The Neumann gap of a polyomino of 20 squares

· A · · · · ·
· B · C D E F
· G · H I J ·
K L M N · · ·
O P Q R · · ·
· S T · · · ·

With ∂ψ/∂n = 0 on the boundary of these 20 unit squares, the continuum −∇² has λ₁ = 0. Bound λ₂. How good are the upper bounds from its area and moments?

Bounds are rounded outwards (lower ones down, upper ones up). Widths and ratios come from the printed bounds.

Let m be the mean of ψ on a square. Over adjacent pairs, Σ(m − m′)² ≤ ∫|∇ψ|², and the variance within the squares is at most ∫|∇ψ|²/π². Adding the variances between and within them gives 1/λ₂ ≤ 1/a + 1/π², where a is the gap of the squares' graph Laplacian.

Dropping DI, EJ, KO, LP, MQ and ST leaves a tree. Join every pair of squares by its path. By Cauchy–Schwarz, 20/a is at most the largest total length of the paths through one link.

link | smaller side | sizes | each side's summed distances to it | total length
HN | CDEFHIJ | 7, 13 | 13, 35 | 7×13 + 13×13 + 7×35 = 505
MN | ABGKLM | 6, 14 | 12, 37 | 6×14 + 14×12 + 6×37 = 474
NR | OPQRST | 6, 14 | 11, 38 | 6×14 + 14×11 + 6×38 = 466
LM | ABGKL | 5, 15 | 7, 51 | 5×15 + 15×7 + 5×51 = 435
QR | OPQST | 5, 15 | 6, 52 | 5×15 + 15×6 + 5×52 = 425
CH | CDEF | 4, 16 | 6, 51 | 4×16 + 16×6 + 4×51 = 364
CD | DEF | 3, 17 | 3, 67 | 3×17 + 17×3 + 3×67 = 303
GL | ABG | 3, 17 | 3, 67 | 3×17 + 17×3 + 3×67 = 303
PQ | OPS | 3, 17 | 2, 68 | 3×17 + 17×2 + 3×68 = 289
BG | AB | 2, 18 | 1, 84 | 2×18 + 18×1 + 2×84 = 222
DE | EF | 2, 18 | 1, 84 | 2×18 + 18×1 + 2×84 = 222
HI | IJ | 2, 18 | 1, 58 | 2×18 + 18×1 + 2×58 = 170
AB | A | 1, 19 | 0, 102 | 19 + 102 = 121
EF | F | 1, 19 | 0, 102 | 19 + 102 = 121
OP | O | 1, 19 | 0, 86 | 19 + 86 = 105
PS | S | 1, 19 | 0, 86 | 19 + 86 = 105
IJ | J | 1, 19 | 0, 76 | 19 + 76 = 95
KL | K | 1, 19 | 0, 72 | 19 + 72 = 91
QT | T | 1, 19 | 0, 72 | 19 + 72 = 91

So a ≥ 4/101 and λ₂ ≥ 0.0394. The full Laplacian has the diagonal (1, 2, 2, 3, 3, 1, 2, 3, 3, 2, 2, 4, 3, 3, 2, 4, 4, 2, 2, 2). With 0.0833 taken off it, the pivots are 0.917, 0.826, 1.92, 2.39, 2.50, 0.517, 0.706, 2.25, 1.64, 0.029, 1.92, 1.98, 2.41, −8.44, 1.23, 1.90, 2.61, 1.71, 1.18, 0.0049. Only N's is negative, so a > 0.0833 and λ₂ ≥ 0.0826. From above, try a bilinear ψ with these corner values:

  · −22 −22   ·   ·   ·   ·   ·
  · −21 −20  16  17  20  23  24
  · −17 −17  14  15  19  22  24
−12 −13 −10   3  10  19  21   ·
−12 −11  −8  −3  −1   ·   ·   ·
−11 −10  −8  −6  −3   ·   ·   ·
  ·  −9  −9  −8   ·   ·   ·   ·

Summed from A to T, ∫|∇ψ|² = (16 + 76 + 30 + 88 + 60 + 16 + 204 + 516 + 316 + 40 + 10 + 78 + 574 + 580 + 12 + 40 + 96 + 76 + 10 + 28)/6 = 1433/3, ∫ψ² = (16264 + 12694 + 8664 + 11386 + 15906 + 19468 + 7410 + 4218 + 9082 + 14782 + 5188 + 4008 + 1000 + 466 + 4362 + 3100 + 1452 + 418 + 2920 + 2176)/36 = 36241/9 and ∫ψ = −3/2. Without its mean, ψ gives λ₂ ≤ 0.119. On triangles of diameter h, Crouzeix–Raviart elements with Liu's correction, and conforming linear ones, give these lower and upper bounds:

h | edges | lower | upper | width/upper | time
1 | 135 | 0.093 | 0.121 | 23% | 7 ms
1/2 | 510 | 0.100 | 0.112 | 11% | 10 ms
1/4 | 1980 | 0.1033 | 0.1077 | 4.1% | 30 ms
1/8 | 7800 | 0.1045 | 0.1063 | 1.7% | 0.2 s (also bounding λ₃ to λ₆)

From the picture's lower left corner, the centroid is (29/10, 59/20), the variances of x and y are 877/300 and 2557/1200, and their covariance is 51/50. So 3x + 2y, less its mean, gives λ₂ ≤ 0.277, which is 2.6 times the table's 0.1063. The disc of equal area (Szegő–Weinberger) gives 1.8412²π/20 ≤ 0.533, or 5.0 times.